Gap of the spin-2 XXZ ferromagnet with kinks

An infinite spin-2 chain has H = Σhᵢ, with h = 4 − SᶻSᶻ′ − (12/13)(SˣSˣ′ + SʸSʸ′) + (10/13)(Sᶻ − Sᶻ′), where the prime marks the right site. Bound Δ, the infimum of the positive spectrum above the two polarized states and the kinks from down on the left to up on the right.

All bounds are rounded outwards (lower ones down, upper ones up). The percentage width comes from the printed bounds, as does the percentage after “more than”, which is rounded up.

Count Sᶻ + 2 particles on each site. A diagonal similarity turns −H into a Markov generator. A particle hops from a site with a to a neighbour with b at rate u(a)v(b) times 9/13 to the right and 4/13 to the left, where u(1…4) = 1, 2, 3, 4 and v(0…3) = 4, 3, 2, 1. By occupations, minus the generator has these nonzero blocks on one bond:
01 10 (and 1 more with this spectrum): [[16,−16], [−36,36]]/13, eigenvalues 0, 4
02 11 20 (and 1 more with this spectrum): [[32,−32,0], [−27,39,−12], [0,−72,72]]/13, characteristic polynomial x(169x² − 1859x + 4632), eigenvalues 0, 3.81, 7.19
03 12 21 30 (and 1 more with this spectrum): [[48,−48,0,0], [−18,42,−24,0], [0,−54,62,−8], [0,0,−108,108]]/13, characteristic polynomial x(169x³ − 3380x² + 20988x − 39888), eigenvalues 0, 3.68, 6.59, 9.73
04 13 22 31 40: [[64,−64,0,0,0], [−9,45,−36,0,0], [0,−36,52,−16,0], [0,0,−81,85,−4], [0,0,0,−144,144]]/13, eigenvalues 0, 3.63, 6.10, 8.39, 11.9
The largest eigenvalue of any block is at most 119/10. The slowest blocks on two bonds are
001 010 100 (and 1 more with this spectrum): [[16,−16,0], [−36,52,−16], [0,−36,36]]/13, eigenvalues 0, 28/13, 76/13
002 011 020 101 110 200 (and 1 more with this spectrum): [[32,−32,0,0,0,0], [−27,55,−12,−16,0,0], [0,−72,104,0,−32,0], [0,−36,0,52,−16,0], [0,0,−27,−36,75,−12], [0,0,0,0,−72,72]]/13, eigenvalues 0, 2.10, 4.23, 5.67, 7.26, …
3 particles (and 1 more with this spectrum): eigenvalues 0, 2.06, 4.10, 5.50, 6.07, …
4 particles (and 1 more with this spectrum): eigenvalues 0, 2.03, 4.04, 5.35, 5.79, …
5 particles (and 1 more with this spectrum): eigenvalues 0, 2.02, 4.05, 5.28, 6.08, …
6 particles: eigenvalues 0, 2.02, 4.07, 5.25, 6.22, …

Upper bounds. A lone particle or hole has the band w(1 − (12/13)cos k), with w = 4, so Δ ≤ 4/13. A kink's sector has exactly one zero mode, so by min–max the second level of any truncation is at least Δ. The configurations …00244…, …001144…, …003344…, …0010144…, …002044…, …0012344…, …004244…, …0034344… give [[64,−32,−32,0,0,0,0,0], [−27,103,0,−16,−12,−48,0,0], [−27,0,103,0,0,−48,−12,−16], [0,−36,0,116,0,0,0,0], [0,−72,0,0,168,0,0,0], [0,−18,−18,0,0,116,0,0], [0,0,−72,0,0,0,168,0], [0,0,−36,0,0,0,0,116]]/13, whose lowest level is about 2.00 and whose second is at most 6.02. A droplet, a few particles in the empty chain or holes in the full one, has no zero mode, so its first level counts. It is taken up to translation, at k = 0. Keeping more and more configurations, and leaving out sectors that repeat a last bound:
sector of | configurations kept | Δ ≤ | seconds, including any abandoned larger truncations
…0044… | 5, 23, 226 | 5.72, 4.10, 2.02 | 0.8
…00144… | 7, 29, 272 | 5.89, 3.88, 1.91 | 0.7
…00244… | 8, 32, 290 | 6.02, 3.84, 1.88 | 0.7
…00200… | 3, 5, 9, 15, 31 | 1.65, 0.966, 0.714, 0.646, 0.620 | 0.05
…00300… | 6, 15, 45, 120, 496 | 3.11, 1.67, 1.13, 0.979, 0.926 | 1
…00400… | 7, 22, 95, 372 | 6.89, 3.31, 1.80, 1.39 | 1
…004100… | 12, 45, 238 | 7.18, 3.85, 2.24 | 1

Lower bounds. Let εₘ be the least nonzero level of m consecutive terms with open ends. Terms more than 1 apart commute, so their products are ≥ 0, and ‖h‖ ≤ 11.9. Squaring the block and adding its translates, as Knabe did, then gives Δ ≥ (mεₘ − 11.9)/(m − 1), which no length below makes positive. More flexibly, a semidefinite program makes Σᵢⱼhᵢhⱼ/(m − |i − j|) − γΣhᵢ/m + Y⊗1 − 1⊗Y ≥ 0 on the block, where Y acts on the excited states of m − 1 terms, within each class of strings that they connect. Over all translates Y cancels and only distant products are missing, so H² ≥ γH and Δ ≥ γ.
m | largest matrix | εₘ ≥ | particles in it | unknowns in Y | γ | seconds
2 | 19 | 2.015 | 6 | 30 | 0.30727 | 0.1
3 | 85 | 1.313 | 8 | 813 | 0.30729 | 1
4 | 381 | 0.9639 | 10 | – | not run | 0.5

What mattered at m = 3. Each version of that inequality is limited by a worst block state (uncertified), whose products at distance 0, 1, … add up to about the best γ, in units of its energy. With Y = 0 it has 25, 50, 25% of its energy on successive terms (averaged over degenerate states), whereas Y forces equal shares.
version | % of its energy in the leading parts of h, by particles n on the bond | products by distance | γ
Y = 0 | n = 1: 30, n = 7: 30, n = 2: 20, n = 6: 20 | 3.9413, −3.8592, ≈0 | 0.0821
no products beyond distance 1 | n = 1: 46, n = 7: 46, n = 2: 2, n = 6: 2, the rest: 4 | 3.983, −3.676 | 0.30728
full | n = 1: 46, n = 7: 46, n = 2: 2, n = 6: 2, the rest: 4 | 3.983, −3.676, ≈0 | 0.30729

So 0.30729 ≤ Δ ≤ 4/13, a width of 0.13% of the upper bound. No kink or droplet has a positive level more than 0.14% below the lower of the lone particle's and hole's bands.